⁵⁷Ca in the f7/2–p3/2–p1/2–f5/2 shell model with a contact force

⁵⁷Ca is modelled as 17 neutrons outside an inert ⁴⁰Ca core, in the finite basis of the orbits 0f7/2, 1p3/2, 1p1/2 and 0f5/2 at ε = 0, 2.1, 4 and 6.5 MeV. They interact only through the contact force −C b³ δ(r₁ − r₂), for oscillator orbitals of length b, with C = 80 MeV. Bound the ground-state energy E, the lowest of 145 levels.

Bounds are rounded outwards (lower ones down, upper ones up). Gaps come from the printed numbers, and each set of other percentages is rounded to sum to 100%, counting any unlisted rest.

Some diagonal elements of the interaction V, in MeV:
p3/2–p3/2, J = 0, 2: −2.88, −0.58
p3/2–p1/2, J = 1, 2: 0, −1.15
p3/2–f5/2, J = 1…4: 0, −0.19, 0, −0.63
p1/2–p1/2, J = 0: −1.44
p1/2–f5/2, J = 2, 3: −0.66, 0
f5/2–f5/2, J = 0, 2, 4: −2.92, −0.67, −0.28
Between J = 0 pairs in f7/2, p3/2, p1/2, f5/2, V ≈ [−3.89, −1.55, −1.10, −3.37; −1.55, −2.88, −2.04, −1.34; −1.10, −2.04, −1.44, −0.95; −3.37, −1.34, −0.95, −2.92].

Average over all determinants of (f7/2)⁸ (p3/2)⁴ (p1/2)² (f5/2)³. Pair counts times means of the unrounded V are 28·(−0.556) for f7/2–f7/2, 32·(−0.274) for f7/2–p3/2, 16·(−0.274) for f7/2–p1/2, 24·(−0.486) for f7/2–f5/2, 6·(−0.960) for p3/2–p3/2, 8·(−0.720) for p3/2–p1/2, 12·(−0.274) for p3/2–f5/2, 1·(−1.441) for p1/2–p1/2, 6·(−0.274) for p1/2–f5/2 and 3·(−0.584) for f5/2–f5/2. With Σε = 35.9, this centroid gives E ≤ −24.12.

H is the sum over 136 pairs of V + (ε₁ + ε₂)/16, whose lowest eigenvalues are at least −8.035 (J = 0), −2.984 (J = 2), −2.440 (J = 0), −1.811 (J = 4) and −1.321 (J = 2). So E ≥ 136·(−8.035) ≥ −1092.76. By Sasaki's bound one pair state holds at most (17 − 1)/2 = 8 pairs, so filling the multiplets gives E ≥ 8·(−8.035) + 40·(−2.984) + 8·(−2.440) + 72·(−1.811) + 8·(−1.321) ≥ −344.12.

Minimizing ⟨H⟩ over two-body density matrices that obey necessary conditions gives a lower bound. Coupled to good angular momentum, the matrix has 94 entries. D, Q and G require ⟨O†O⟩ ≥ 0 for O = aa, a†a† and a†a, and T1 and T2 require ⟨O†O + OO†⟩ ≥ 0 for a†a†a† and a†a†a, in blocks labelled by the rank of O. Where a row's optimum clearly violates a block not yet imposed, one is named.
conditions | blocks, largest size | E ≥ | gap | violated eigenvalue | time
D | 7, 8 | −1092.68 | 12738% | G(1): −14 | 30 ms
DQ | 14, 8 | −39.35 | 153% | G(1): −0.31 | 60 ms
DG | 15, 13 | −30.19 | 43% | Q(0): −0.52 | 0.1 s
DQG | 22, 13 | −28.96 | 29% | T2(1/2): −0.0029 | 0.1 s
+T1 | 31, 28 | −28.96 | 29% | T2(1/2): −0.0029 | 0.4 s
+T2 | 41, 89 | −28.92 | 28% | – | 3 s
From above, Hartree–Fock (0.3 s) gives −24.65 and diagonalization (145 states, 70 ms) gives −26.55. So −28.92 ≤ E ≤ −26.55 MeV, with the lower bound from the +T2 row, whose own certificate isn't printed. Gaps to that upper bound are shares of 8.37 MeV, the depth of V's lowest eigenvalue.

In the trial state, the DQG certificate's squares make up its gap of 2.41 MeV (G 100%, Q under 1%). Of its 8 G blocks, these matter most. Listed, from unrounded values, are the lowest eigenvalue at the DQ optimum, the MeV lost if the block is dropped, its squares' value in the trial state, and the main transitions in its leading square.
block | eigenvalue | loss | value | transitions
(1) | −0.31 | 0.56 | 1.06 | 52% f7/2→f7/2, 25% f5/2→f7/2, 15% p3/2→p3/2
(3) | −0.31 | 0.45 | 0.75 | 37% f7/2→f7/2, 15% p3/2→p3/2, 14% p3/2→f7/2
(2) | −0.19 | 0.011 | 0.25 | 63% f5/2→f7/2, 9% f5/2→p3/2, 6% p3/2→f7/2

The orbits' occupations (uncertified), and the number of pairs in the fullest J = 0 state, with I the total spin:
optimum | f7/2 | p3/2 | p1/2 | f5/2 | pairs | ⟨I²⟩
DQ | 7.46 | 3.66 | 1.74 | 4.14 | 3.57 | −26.2
DQG | 7.78 | 3.86 | 1.85 | 3.51 | 1.72 | 0.0
+T1 | 7.78 | 3.86 | 1.85 | 3.51 | 1.72 | 0.0
+T2 | 7.78 | 3.86 | 1.85 | 3.50 | 1.72 | 0.007
Hartree–Fock | 8.00 | 4.00 | 1.98 | 3.02 | 1.00 | 8.8
diagonalization | 7.87 | 3.92 | 1.91 | 3.30 | 1.23 | 8.8
The +T2 optimum is still no state, as an odd number of nucleons has ⟨I²⟩ ≥ 3/4.

Neighbouring nuclei, with the same H, have these two lower bounds and upper bound:
nucleus | DQG | +T2 | E ≤
⁵⁵Ca | −29.04 | −28.83 | −26.26
⁵⁶Ca | −29.05 | −28.94 | −28.91
⁵⁷Ca | −28.96 | −28.92 | −26.55
⁵⁸Ca | −28.78 | −28.78 | −28.77
Removing a neutron from ⁵⁷Ca changes E by −2.39 to 0.01 MeV. E(⁵⁶Ca) + E(⁵⁸Ca) − 2E(⁵⁷Ca) is between −4.62 and 0.16, which leaves its sign open.